Temple's bound with a proved gap for an 11-site piece of the triangular lattice in the Hubbard model

The sites, with one orbital each, lie on a triangular grid:

 1   2           3
   4   5   6   7   8
         9  10  11

The 18 nearest-neighbour bonds are 1–2, 4–5–6–7–8, 9–10–11, 1–4, 2–4, 2–5, 3–7, 3–8, 5–9, 6–9, 6–10, 7–10, 7–11 and 8–11. The Hamiltonian is H = −Σ tᵢⱼhᵢⱼ + U Σ nᵢ↑nᵢ↓, where hᵢⱼ = Σσ (c†ᵢσ cⱼσ + h.c.) hops along a bond. The hopping tᵢⱼ is 0.5 on 10–11, and 1 on the other bonds, with U = 4.

With five electrons and total spin 1/2, this finite lattice model has 5,445 multiplets, with energies E₀ ≤ E₁ ≤ …. We bound E₀ from both sides, using only products of the Hamiltonian with vectors.

Bounds are rounded outwards: lower ones (including Temple's ρ) down, and upper ones (the mean energies) up. Differences and percentages come from the printed numbers.

Temple's inequality says that a state with mean energy m and variance σ² gives E₀ ≥ m − σ²/(ρ − m), provided that m < ρ ≤ E₁. It follows from ⟨(H − E₀)(H − ρ)⟩ ≥ 0. A Ritz value for E₁ is an upper bound, so it can't serve as ρ. But the repulsion is positive, so no level Eⱼ falls as U grows, and at U = 0 all are known. The one-electron levels are −3.455, −2.655, −1.783, −0.235, 0.111, 0.623, 1 (twice), 1.458, 1.902 and 2.034. Listing their occupations from the lowest up, the free doublets begin:

level | occupations | energy
E₀ | 221 | −14.003
E₁ | 212 | −13.131
E₂ | 2201 | −12.455
E₃ | 122 | −12.331
E₄ | 22001 | −12.109
E₅ | 220001 | −11.597

The free E₁ gives ρ = −13.131, but at U = 4 the best trial state has m = −12.415662, which is above it. So start from E₅ ≥ −11.597 and raise U in steps, with the start and the steps planned from the numerical low spectrum up to the final U. Eⱼ ≥ x means that at most j levels lie below x, so finding i of them in a window under x leaves at most j − i below the window, there and at all larger U. Residuals verify each value to 10⁻⁴ (0.1 s in all, without the planning).

U | known | eigenvalues found below that | conclusion
1 | E₅ ≥ −11.597 | −11.6134 | E₄ ≥ −11.614
1.5 | E₄ ≥ −11.614 | −11.6222 | E₃ ≥ −11.623
1.8 | E₃ ≥ −11.623 | −11.6423 | E₂ ≥ −11.643
3.8 | E₂ ≥ −11.643 | −11.6598 | E₁ ≥ −11.660

So ρ = −11.660 is valid at U = 4, whereas such a chain from E₃ or E₄ is estimated to end near −12.37 or −12.25. The trial states are Lanczos vectors grown from the free ground doublet, which has Σ⟨nᵢ↑nᵢ↓⟩ = 0.02836 + 2×0.07124 + 0.01834 + 0.07122 + 0.05907 + 0.09854 + 0.05002 + 0.03734 + 0.03857 + 0.02421 = 0.56815, and so m ≈ −14.003 + 4×0.56815. The tridiagonal matrix begins with −11.73, −2.34, 3.41, −1.01, −0.18 on its diagonal and 2.52, 3.09, 6.22, 4.59 beside it. Lehmann's bound is Temple's for the vector of the same Krylov space that makes it highest. Widths are shares of the 0.685 that m gains in all.

Lanczos steps | m ≥ E₀ | σ² | ρ − m | Temple | width | Lehmann | width
0 | −11.7303 | 6.33 | 0.0703 | −101.8 | 13149% | −101.8 | 13149%
1 | −12.362 | 0.566 | 0.702 | −13.17 | 118% | −13.11 | 109%
2 | −12.400 | 0.0975 | 0.740 | −12.54 | 20% | −12.52 | 18%
3 | −12.411 | 0.0263 | 0.751 | −12.447 | 5.3% | −12.438 | 3.9%
4 | −12.4140 | 0.00999 | 0.7540 | −12.428 | 2.0% | −12.4225 | 1.2%
6 | −12.4153 | 0.00157 | 0.7553 | −12.4174 | 0.31% | −12.4164 | 0.16%
8 | −12.415553 | 0.000406 | 0.755553 | −12.41610 | 0.080% | −12.41578 | 0.033%
10 | −12.415631 | 0.000134 | 0.755631 | −12.41581 | 0.026% | −12.415688 | 0.0083%
12 | −12.415655 | 0.0000402 | 0.755655 | −12.415709 | 0.0079% | −12.415670 | 0.0022%
15 | −12.415662 | 0.0000061 | 0.755662 | −12.415671 | 0.0013% | −12.415665 | 0.00044%

Taking E₀ ≈ −12.415662, after one step the upper bound is off by 0.054 and Temple's by 0.75. The inequality allows the admixed states to sit at ρ, 0.756 above E₀, while their typical excitation energy σ²/(m − E₀) is 0.566/0.054 ≈ 10. The numerical E₁ ≈ −11.610 in place of ρ would narrow Temple's last bracket by a factor of 1.07. Temple's last bound is −12.415671, and Lehmann's best gives −12.415665 ≤ E₀ ≤ −12.415662. This doublet is nondegenerate, with the next at least 0.755662 higher.